He⁺ in a spherical cavity with a screening cloud: local-energy bounds

In atomic units, H = −½∇² − 2/r + 0.3 − 0.004r² acts in the 3D continuum region r < 5, with ψ = 0 at r = 5. The terms after the first two are the potential of a uniform cloud of charge −1 that fills the ball. Bound E, the lowest level with ℓ = 3, from both sides. Levels are counted within that sector.

Bounds, including intermediate ones, are rounded outwards (lower ones down, upper ones up). Gaps and shortfalls come from the printed numbers.

The terms 0.3 − 0.004r² are at least 0.2. Removing the wall at r = 5 lowers every level, to the Coulomb level n = 3 + 1 = 4, so E ≥ −2²/(2·4²) + 0.2 = 0.07500. A share 0.36 of the kinetic energy holds −2/r above its level n = 4, −0.125/0.36. The other 0.64 sees the empty cavity, whose lowest level exceeds 0.9766, so E ≥ 0.64·0.9766 − 0.125/0.36 + 0.2 ≥ 0.4778. The tangent 2/r ≤ 3/r² + 1/3 turns the empty cavity's Bessel order 7/2 into 5/2. That function's first positive zero exceeds 5.763, so E ≥ 5.763²/50 − 1/3 + 0.2 ≥ 0.5309.

Put r = 5x and write the radial function as r³ f(x). On 0 < x < 1,
  Hf = [−x f″ − 8f′ − (20 − 15x + 5x³)f]/(50x).
The boundary condition is f(1) = 0. If f > 0 inside, E lies between the extremes of the local energy e = Hf/f (Barta). For e to stay finite, f needs f′(0) = −(5/2)f(0) (the cusp) and f″(1) = −8f′(1).

Degree 3 allows:
  f = (1 − x)(12 − 18x + 7x²) = 12 − 30x + 25x² − 7x³,
  f′ = −30 + 50x − 21x²,
  f″ = 50 − 42x,
  50x·Hf = 330x − 740x² + 455x³ + 45x⁴ − 125x⁵ + 35x⁶,
  e = (66 − 82x + 9x² + 18x³ − 7x⁴)/(120 − 180x + 70x²).
Expand both polynomials in x^j(1 − x)^(4 − j):
j | numerator | denominator | ratio
0 | 66 | 120 | 0.550
1 | 182 | 300 | 0.607
2 | 159 | 250 | 0.636
3 | 54 | 80 | 0.675
4 | 4 | 10 | 0.400
The denominators are positive, so f has no other zero and e is a weighted mean of the ratios. Rows 4 and 3 prove 0.400 ≤ E ≤ 0.675. Subdivision sharpens that to 0.400 ≤ E ≤ 0.620, with e least at x = 1.

Degree 7 does better:
  f = (1 − x)(234 − 351x + 99x² + 99x³ − 86x⁴ + 30x⁵ − 5x⁶) = 234 − 585x + 450x² − 185x⁴ + 116x⁵ − 35x⁶ + 5x⁷,
  f′ = −585 + 900x − 740x³ + 580x⁴ − 210x⁵ + 35x⁶,
  f″ = 900 − 2220x² + 2320x³ − 1050x⁴ + 210x⁵,
  50x·Hf = 7110x − 17775x² + 13720x³ − 335x⁴ − 4615x⁵ + 1950x⁶ + 300x⁷ − 505x⁸ + 175x⁹ − 25x¹⁰,
  e = (1422 − 2133x + 611x² + 544x³ − 379x⁴ + 11x⁵ + 71x⁶ − 30x⁷ + 5x⁸)/(2340 − 3510x + 990x² + 990x³ − 860x⁴ + 300x⁵ − 50x⁶).
Expand both polynomials in x^j(1 − x)^(8 − j):
j | numerator | denominator | ratio
0 | 1422 | 2340 | 0.60769
1 | 9243 | 15210 | 0.60769
2 | 25496 | 41940 | 0.60792
3 | 39049 | 64260 | 0.60767
4 | 36391 | 59890 | 0.60763
5 | 21132 | 34750 | 0.60812
6 | 7458 | 12250 | 0.60882
7 | 1460 | 2400 | 0.60833
8 | 122 | 200 | 0.61000
Rows 4 and 8 prove 0.60763 ≤ E ≤ 0.61000.

The next level in the sector is Δ ≈ 1.06 higher. Polynomials fitted to flatten e about a numerical solution's energy, checked exactly, give:
degree | lower | upper | gap/Δ | seconds
5 | 0.599 | 0.616 | 0.016 | 0.04
7 | 0.60811 | 0.60822 | 1.0e-4 | 0.01
9 | 0.6081630 | 0.6081682 | 4.9e-6 | 0.01
11 | 0.608165587 | 0.608165601 | 1.3e-8 | 0.02

At E ≈ 0.608166 the eigenfunction's series begins 1 − 2.5x + 1.92x² + 0.00285x³ − 0.788x⁴ + 0.470x⁵, and f/234 begins 1 − 2.5x + 1.92x² − 0.791x⁴ + 0.496x⁵. The printed f of degree 7 has ⟨r⟩ ≈ 3.289, against 3.289 for the eigenfunction (both uncertified). Its bounds are 0.0022 Δ apart, while its mean energy is only 7.3e-8 Δ above E (from unrounded values). The comparison bounds fall short of the best upper bound by 0.50 Δ (free atom), 0.12 Δ (shared kinetic energy) and 0.073 Δ (inverse-square tangent).

Local-energy bounds on the same level with ∂ψ/∂r = −σψ at r = 5:
σ | lower | upper
0 | 0.1488 | 0.1489
0.2 | 0.2263 | 0.2264
2 | 0.4821 | 0.4822
∞ (ψ = 0) | 0.6081 | 0.6082